Delsarte–Yudin bounds for 32 particles on the sphere S² with the harmonic contact repulsion max(0, 1 − r/1.7)²

N = 32 classical particles lie on the unit sphere in ℝ³, and r is the chord between two. The energy E sums max(0, 1 − r/1.7)² over all 496 pairs, and E₀ is its minimum. Particles may coincide.

Bounds, including those on the energy's second difference in N, are rounded outwards (lower ones down, upper ones up). Gaps and the slack on the trial come from the printed bounds, and shares of the slack are rounded so that they add up.

Write max(0, 1 − r/1.7)² as f(t), with t = x·y = 1 − r²/2. The zonal polynomials of S² are P₁ = t, P₂ = (3t² − 1)/2, P₃ = (5t³ − 3t)/2, P₄ = (35t⁴ − 30t² + 3)/8, P₅ = (63t⁵ − 70t³ + 15t)/8, … By the addition theorem, each structure factor S_k = 1 + (1/16) Σ_pairs P_k(t) is a sum of squares. For h = Σ c_k P_k,
E = 512 c₀ − 16 h(1) + Σ_pairs (f − h) + 16 Σ_(k≥1) c_k S_k,
so E₀ ≥ 512 c₀ − 16 h(1) if h ≤ f and c₁, c₂, … ≥ 0. Numerically f = 0.120 + 0.257 P₁ + 0.215 P₂ + 0.112 P₃ + 0.0569 P₄ + 0.0411 P₅ + 0.0294 P₆ + 0.0203 P₇ + 0.0168 P₈ + … No coefficient with 1 ≤ k ≤ 20 is below −10⁻⁵.

Linear programs find h, and interval arithmetic proves h ≤ f. The dual optimum (uncertified) gives a particle w partners at each contact point t, and its first negative S_k shows the least degree worth trying next.
degree | t (w) with w ≥ 0.01 | f(t) | lower bound | next S_k ≤ −0.002 (k ≤ 30) | seconds
1 | −0.032 (31) | 0.024 | 11.8 | S₂ = −14 | 0.04
2 | −1 (7.7), 0.289 (23.3) | 0, 0.089 | 33.1 | S₃ = −15 | 0.02
3 | −0.596 (15.1), −0.424 (0.36), 0.522 (15.6) | 0, 5×10⁻⁵, 0.18 | 45.01 | S₄ = −10 | 0.03
4 | −1 (3.4), −0.319 (15.7), 0.627 (11.9) | 0, 0.002, 0.242 | 46.36 | S₅ = −10 | 0.04
5 | −0.786 (8.5), −0.047 (13.6), 0.702 (9) | 0, 0.022, 0.298 | 47.530 | S₆ = −7.3 | 0.05
7 | −1 (0.7), −0.815 (5.4), −0.342 (9.3), 0.268 (9.5), 0.771 (6.1) | 0, 0, 0.001, 0.083, 0.362 | 48.2254 | S₈ = −2.4 | 0.06
9 | −1 (1), −0.773 (5.9), −0.313 (8.4), 0.185 (6.3), 0.441 (4), 0.784 (5.4) | 0, 0, 0.002, 0.062, 0.143, 0.376 | 48.2785 | S₁₁ = −1.3 | 0.07
12 | −0.988 (1.2), −0.761 (5.8), −0.306 (8.3), 0.174 (5.7), 0.42 (4.5), 0.783 (5.5) | 0, 0, 0.002, 0.06, 0.134, 0.375 | 48.2789 | S₁₄ = −1.3 | 0.05
30 | −1 (0.36), …, 0.26 (6.3), 0.424 (2.2), 0.642 (1), 0.788 (5) | 0, …, 0.081, 0.136, 0.252, 0.381 | 48.2860 | – | 0.1

The best of 300 descents has, numerically, the point group Ih, 2 kinds of site (20 + 12) and the Delaunay coordinations 5 (×12), 6 (×20). Its pairs lie at t = −1 (×16), −0.795 (×60), −0.745 (×30), −0.447 (×30), −1/3 (×60), −0.188 (×60), 0.188 (×60), 1/3 (×60), 0.447 (×30), 0.745 (×30), 0.795 (×60), where f = 0, 0, 0, 0, 0.001554, 0.008730, 0.06259, 0.1029, 0.1455, 0.3366, 0.3882 (at the unrounded t). Its S_k start 0, 0, 0, 0, 0, 0.011, 0, 0. Its verified energy gives 48.2860 ≤ E₀ ≤ 48.3013. Random positions average 59.73, so the correlation energy (the amount that the upper bound saves) is 11.43. Relative to the correlation energy, the gap is 319% at degree 1, 133% at 2, 29% at 3, 17% at 4, 6.7% at 5, 0.66% at 7, 0.20% at 9, 0.20% at 12 and 0.13% at 30.

A short certificate is exactly
h = 0.118117 + 0.25051 P₁ + 0.20467 P₂ + 0.09907 P₃ + 0.04215 P₄ + 0.02529 P₅ + 0.01338 P₆ + 0.00529 P₇ + 0.00289 P₈ + 0.00107 P₉,
with h ≤ f proved on 22 subintervals. It has h(1) = 0.762437 against f(1) = 1, so E₀ ≥ 48.2769. Its slack on the trial is 0.0244. From unrounded values, S₆ supplies 9.6% of that. The table shares out the rest, assigning the trial's pairs to the nearest local minimum of f − h.
t | P₁, P₂, P₃, P₄, P₅, P₆, P₇, P₈, P₉ | f | h | pairs | share of slack
−1 | −1, 1, −1, 1, −1, 1, −1, 1, −1 | 0 | −0.000023 | 16 | 1.5%
−0.773 | −0.773, 0.396, 0.005, −0.304, 0.419, −0.34, 0.13, 0.11, −0.276 | 0 | −0.000001 | 90 | 2.9%
−0.313 | −0.313, −0.353, 0.393, 0.05, −0.342, 0.155, 0.203, −0.255, −0.03 | 0.002187 | 0.002185 | 150 | 71.7%
0.188 | 0.188, −0.447, −0.265, 0.248, 0.296, −0.105, −0.29, −0.011, 0.254 | 0.062688 | 0.062684 | 60 | 0.9%
0.442 | 0.442, −0.207, −0.447, −0.191, 0.206, 0.326, 0.091, −0.21, −0.256 | 0.143325 | 0.143324 | 90 | 2.5%
0.784 | 0.784, 0.422, 0.029, −0.277, −0.414, −0.364, −0.175, 0.061, 0.246 | 0.376226 | 0.376221 | 90 | 10.9%

The same h gives E₀ ≥ 0.0590585N² − 0.3812185N for every N.
N | lower | upper
30 | 41.7160 | 41.7808
31 | 44.9374 | 44.9895
32 | 48.2769 | 48.3013
33 | 51.7344 | 51.7796
34 | 55.3101 | 55.3625
With the best bounds for 32, this puts E₀(33) − 2E₀(32) + E₀(31) between 0.06 and 0.20.